Free energy of the spin-½ Heisenberg ferromagnet in a field on the edge-decorated cubic lattice at T = 4

The infinite edge-decorated cubic lattice has sites A, B, C and D in each cell (x,y,z). The bonds are A–C, A–C(0,0,−1), B–C, B–C(−1,0,0), C–D, C–D(0,−1,0) and their translates, where a bare letter means cell 0. Each site has Pauli matrices σ = (X, Y, Z), and H is the sum of −σᵢ·σⱼ over bonds and −2 Zᵢ over sites. Bound f = −T ln tr e^(−H/T) per site.

Bounds are rounded outwards (lower ones down, upper ones up). Gaps and their scale Δ come from the printed numbers, and Δ is rounded up.

Cover the lattice with copies of a tile of N sites. The product of their Gibbs states gives Nf ≤ −T ln tr e^(−H_tile/T) + ⟨cut bonds⟩ (Gibbs–Bogoliubov). For a lower bound, put bonds related by H's symmetries in one class, and divide each coupling in the tile by the share of its class that the tiles keep. H is then the mean of that tiling's symmetric images, and as f is concave in H, Nf is at least the scaled tile's free energy.

The tile 1 = A, 2 = B, 3 = C, 4 = D has these levels, with Sᶻ = ΣZᵢ/2.
total spin 0: 3 (×2)
total spin 1: −1 (×2), 5
total spin 2: −3
These are without the field, which adds −4 Sᶻ.
The trace is e^(11/4) + e^(7/4) + 2e^(5/4) + e^(3/4) + 2e^(1/4) + … ≈ 37.188, and the cut bonds add −1.0427, so f ≤ −3.8766. Scaling 1–3, 2–3, 3–4 by 2 makes the trace e^(7/2) + e^(5/2) + 3e^(3/2) + 3e^(1/2) + 3e^(−1/2) + … ≈ 66.29, so f ≥ −4.1941.

These are the bounds from the most compact tiles found, with times that leave out that search.
N | bonds kept | f ≥ | f ≤ | time
4 | 3 of 6 | −4.1941 | −3.8766 | 0.03 s
8 | 7 of 12 | −4.1570 | −3.9142 | 0.07 s
12 | 11 of 18 | −4.1472 | −3.9261 | 5 s

Now order the sites by z, then y, then x, then letter. Give each a shield, a few earlier sites, and let h be its bonds to earlier sites plus its field. By strong subadditivity, f is at least the mean over sites of ⟨h⟩ − T[S(site and shield) − S(shield)]. Each term alone is at least −T ln λmax(R), where R is e^(−h/T) traced over the site.
A has the earlier neighbour C(0,0,−1), and R has eigenvalues 2.183, 2.676. Its shield then grows by D(0,−1,0), C(−1,0,0), D(1,−1,0).
B has the earlier neighbour C(−1,0,0), and R has eigenvalues 2.183, 2.676. Its shield then grows by A, D(0,−1,0), D(1,−1,0).
C has the earlier neighbours B, A, D(0,−1,0), and R has eigenvalues 2.183 (×2), 2.374, 2.676 (×2), 2.884, 3.435, 4.029. Its shield then grows by D(1,−1,0).
D has the earlier neighbour C, and R has eigenvalues 2.183, 2.676. Its shield then grows by C(0,1,−1), D(−1,0,0), C(0,2,−1).
So −ln(2.676 × 2.676 × 4.029 × 2.676) gives f ≥ −4.35. The Markov entropy decomposition instead minimizes that mean over density matrices that agree wherever their images under H's symmetries overlap, with shields grown to k sites. Its gap to the best tiling's f ≤ −3.9261 is given relative to Δ = 1.29, the most that the best lower bound lets f lie below −T ln 2.
k | unknown averages | f ≥ | gap/Δ | time
1 | 16 | −4.1112 | 14% | 0.3 s
2 | 28 | −4.0642 | 11% | 0.2 s
3 | 80 | −4.0617 | 11% | 0.7 s
4 | 436 | −4.0614 | 10% | 4 s

These are some uncertified averages in the density matrices that attain those bounds, with a dash where none of them holds the sites.
average | k = 1 | k = 2 | k = 4
⟨XX⟩ on A, C | 0.126 | 0.096 | 0.093
⟨ZZ⟩ on A, C | 0.550 | 0.573 | 0.574
⟨Z⟩ on A | 0.644 | 0.667 | 0.669
⟨Z⟩ on C | 0.759 | 0.790 | 0.793
⟨ZZ⟩ on A, D(0,−1,0) | 0.522 | 0.459 | 0.457
⟨ZZ⟩ on C(0,0,−1), D(0,−1,0) | – | 0.533 | 0.531
⟨ZZ⟩ on C, C(0,1,−1) | – | 0.634 | 0.631

For comparison, the high-temperature series −T ln 2 − (17/4)T⁻¹ − (9/2)T⁻² − (139/24)T⁻³ is no bound. It is set beside the bounds on f here.
T | k = 3 ≥ | tiles ≤ | series
16 | −11.376 | −11.323 | −11.375
8 | −6.156 | −6.058 | −6.158
4 | −4.062 | −3.926 | −4.207
2 | −3.559 | −3.492 | −5.360
1 | −3.503 | −3.494 | −15.235